Charge transfer with three strictly correlated electrons on 8 sites of a honeycomb lattice

A finite lattice model has three electrons, at most one per site. Along two unit vectors at 60°, the sites are A (4,0), B (2,1), C (5,1), D (3,2), E (4,2), F (2,3), G (0,4), H (2,4):

      A
   B     C
      D E
     F
  G   H

The gate-screened pair energy 200(1/r − 1/√(r² + 36)) is rounded to w = 167, 83, 68, 45, 37, 29, 22, 19 at squared distances r² = 1, 3, 4, 7, 9, 12, 16, 19. For 0 ≤ x ≤ 0.85 the mean occupations are ρ = A 0.4, B 0.6, C 0.85 − x, D 0.4, E 0.4, F x, G 0.15, H 0.2. A plan is a mixture of configurations (lists of occupied sites) with these means, and V(x) is the least mean repulsion of any plan.

The pair energies are
   B  C  D   E   F  G   H
A 83 83 83  68  45 22  29
B    37 83  45  68 45  37
C       83 167  45 19  37
D          167 167 45  83
E               83 29  68
F                  83 167
G                      68

Lower bounds. For a potential u on the sites, let c be the least of repulsion minus summed u over the 56 configurations. Averaging over a plan gives V(x) ≥ c + Σ u_i ρ_i(x), a line of slope u_F − u_C. Each u below is optimal at the stated x, and a configuration that attains c is in brackets.
1. At x = 0, u = (123, 77, 176, 146, 192, 70, 0, 46) has c = 196 − 392 = −196 (ABE) and Σuρ = 389.4 − 106x, so V ≥ 193.4 − 106x.
2. At x = 0.85, u = (23, 46, 0, 168, 46, 229, 23, 114) has c = 295 − 420 = −125 (ADF) and Σuρ = 148.65 + 229x, so V ≥ 23.65 + 229x.
3. Lines 1 and 2 cross at x ≈ 0.51, where u = (56, 56, 53, 144, 99, 91, 0, 45) has c = 150 − 200 = −50 (ADG) and Σuρ = 207.25 + 38x, so V ≥ 157.25 + 38x.
4. Lines 1 and 3 cross at x ≈ 0.25, where u = (84, 77, 60, 130, 99, 77, 0, 38) has c = 196 − 260 = −64 (ABE) and Σuρ = 230 + 17x, so V ≥ 166 + 17x.
5. Lines 2 and 3 cross at x ≈ 0.70, where u = (8, 16, 0, 153, 46, 153, 8, 53) has c = 295 − 314 = −19 (ADF) and Σuρ = 104.2 + 153x, so V ≥ 85.2 + 153x.
6. Lines 1 and 4 cross at x ≈ 0.22, where u = (108, 77, 161, 138, 184, 77, 0, 46) has c = 196 − 369 = −173 (ABE) and Σuρ = 364.25 − 84x, so V ≥ 191.25 − 84x.
7. Lines 3 and 4 cross at x ≈ 0.42, where u = (63, 56, 60, 137, 99, 84, 0, 45) has c = 150 − 200 = −50 (ADG) and Σuρ = 213.2 + 24x, so V ≥ 163.2 + 24x.
8. Lines 3 and 5 cross at x ≈ 0.63, where u = (56, 56, 53, 198, 99, 145, 0, 45) has c = 295 − 399 = −104 (ADF) and Σuρ = 228.85 + 92x, so V ≥ 124.85 + 92x.
9. Lines 2 and 5 cross at x ≈ 0.81, where u = (8, 16, 0, 153, 46, 199, 8, 99) has c = 295 − 360 = −65 (ADF) and Σuρ = 113.4 + 199x, so V ≥ 48.4 + 199x.
10. Lines 1 and 6 cross at x ≈ 0.10, where u = (115, 77, 168, 138, 184, 70, 0, 46) has c = 196 − 376 = −180 (ABE) and Σuρ = 373 − 98x, so V ≥ 193 − 98x.

Upper bounds. At both ends, and wherever the highest line changes, a plan attains it:
x = 0: 0.35 BCD + 0.25 BCE + 0.2 ACH + 0.15 AEG + 0.05 ACD costs 0.35·203 + 0.25·249 + 0.2·149 + 0.15·119 + 0.05·249 = 193.4.
Lines 1 and 10, x = 0.4/8 = 0.05: 0.4 BCD + 0.2 BCE + 0.15 ACH + 0.15 AEG + 0.05 ACF + 0.05 AEH costs 0.4·203 + 0.2·249 + 0.15·149 + 0.15·119 + 0.05·173 + 0.05·165 = 188.1.
Lines 10 and 6, x = 1.75/14 = 0.125: 0.4 BCD + 0.15 AEG + 0.125 ACF + 0.125 AEH + 0.125 BCE + 0.075 BCH costs 0.4·203 + 0.15·119 + 0.125·173 + 0.125·165 + 0.125·249 + 0.075·111 = 180.75.
Lines 6 and 4, x = 25.25/101 = 0.25: 0.4 BCD + 0.25 AEF + 0.2 BCH + 0.15 AEG costs 0.4·203 + 0.25·196 + 0.2·111 + 0.15·119 = 170.25.
Lines 4 and 7, x = 2.8/7 = 0.4: 0.25 AEF + 0.25 BCD + 0.15 ADG + 0.15 BCF + 0.15 BEH + 0.05 BCH costs 0.25·196 + 0.25·203 + 0.15·150 + 0.15·150 + 0.15·150 + 0.05·111 = 172.8.
Lines 7 and 3, x = 5.95/14 = 0.425: 0.225 AEF + 0.225 BCD + 0.2 BCF + 0.175 BEH + 0.15 ADG + 0.025 ADH costs 0.225·196 + 0.225·203 + 0.2·150 + 0.175·150 + 0.15·150 + 0.025·195 = 173.4.
Lines 3 and 8, x = 32.4/54 = 0.6: 0.35 BEF + 0.2 ADH + 0.2 BCF + 0.15 ADG + 0.05 AEF + 0.05 BCD costs 0.35·196 + 0.2·195 + 0.2·150 + 0.15·150 + 0.05·196 + 0.05·203 = 180.05.
Lines 8 and 5, x = 39.65/61 = 0.65: 0.4 BEF + 0.2 ADH + 0.2 BCF + 0.15 ADG + 0.05 ADF costs 0.4·196 + 0.2·195 + 0.2·150 + 0.15·150 + 0.05·295 = 184.65.
Lines 5 and 9, x = 36.8/46 = 0.8: 0.4 BEF + 0.2 ADF + 0.15 AFG + 0.15 BDH + 0.05 ADH + 0.05 BCF costs 0.4·196 + 0.2·295 + 0.15·150 + 0.15·203 + 0.05·195 + 0.05·150 = 207.6.
Lines 9 and 2, x = 24.75/30 = 0.825: 0.4 BEF + 0.225 ADF + 0.175 BDH + 0.15 AFG + 0.025 AFH + 0.025 BCF costs 0.4·196 + 0.225·295 + 0.175·203 + 0.15·150 + 0.025·241 + 0.025·150 = 212.575.
x = 0.85: 0.4 BEF + 0.2 ADF + 0.15 AFG + 0.15 BDH + 0.05 AFH + 0.05 BDF costs 0.4·196 + 0.2·295 + 0.15·150 + 0.15·203 + 0.05·241 + 0.05·318 = 218.3.
Mixing neighbouring plans attains it in between, so V is exact throughout. Its greatest sag below its end-to-end chord is 32.45, and relative to that the largest gap was 113% with 2 lines, 26% with 3 or 4, 8.5% with 5, 4.4% with 6 or 7, 1.4% with 8 and 1.2% with 9.

At a kink two potentials are optimal, so their difference stops a combination of counts n from fluctuating:
x | slope | in every optimal plan
0.05 | −106 → −98 | n(BFGH) = 1
0.125 | −98 → −84 | n(F) − n(AC) = −1
0.25 | −84 → 17 | 101n(C) + 85n(E) + 24n(A) + 8n(DH) = 109, and also n(AC) = 1
0.4 | 17 → 24 | n(DFH) − 3n(AB) = −2
0.425 | 24 → 38 | n(DF) − n(AC) = 0
0.6 | 38 → 92 | n(DF) = 1
0.65 | 92 → 153 | 61n(CE) + 56n(A) + 53n(D) + 48n(B) = 109, and also n(ACE) = 1
0.8 | 153 → 199 | n(FH) = 1
0.825 | 199 → 229 | n(BF) − n(CE) = 1
For any bias b between −84 and 17, V(x) − bx is least at x = 0.25.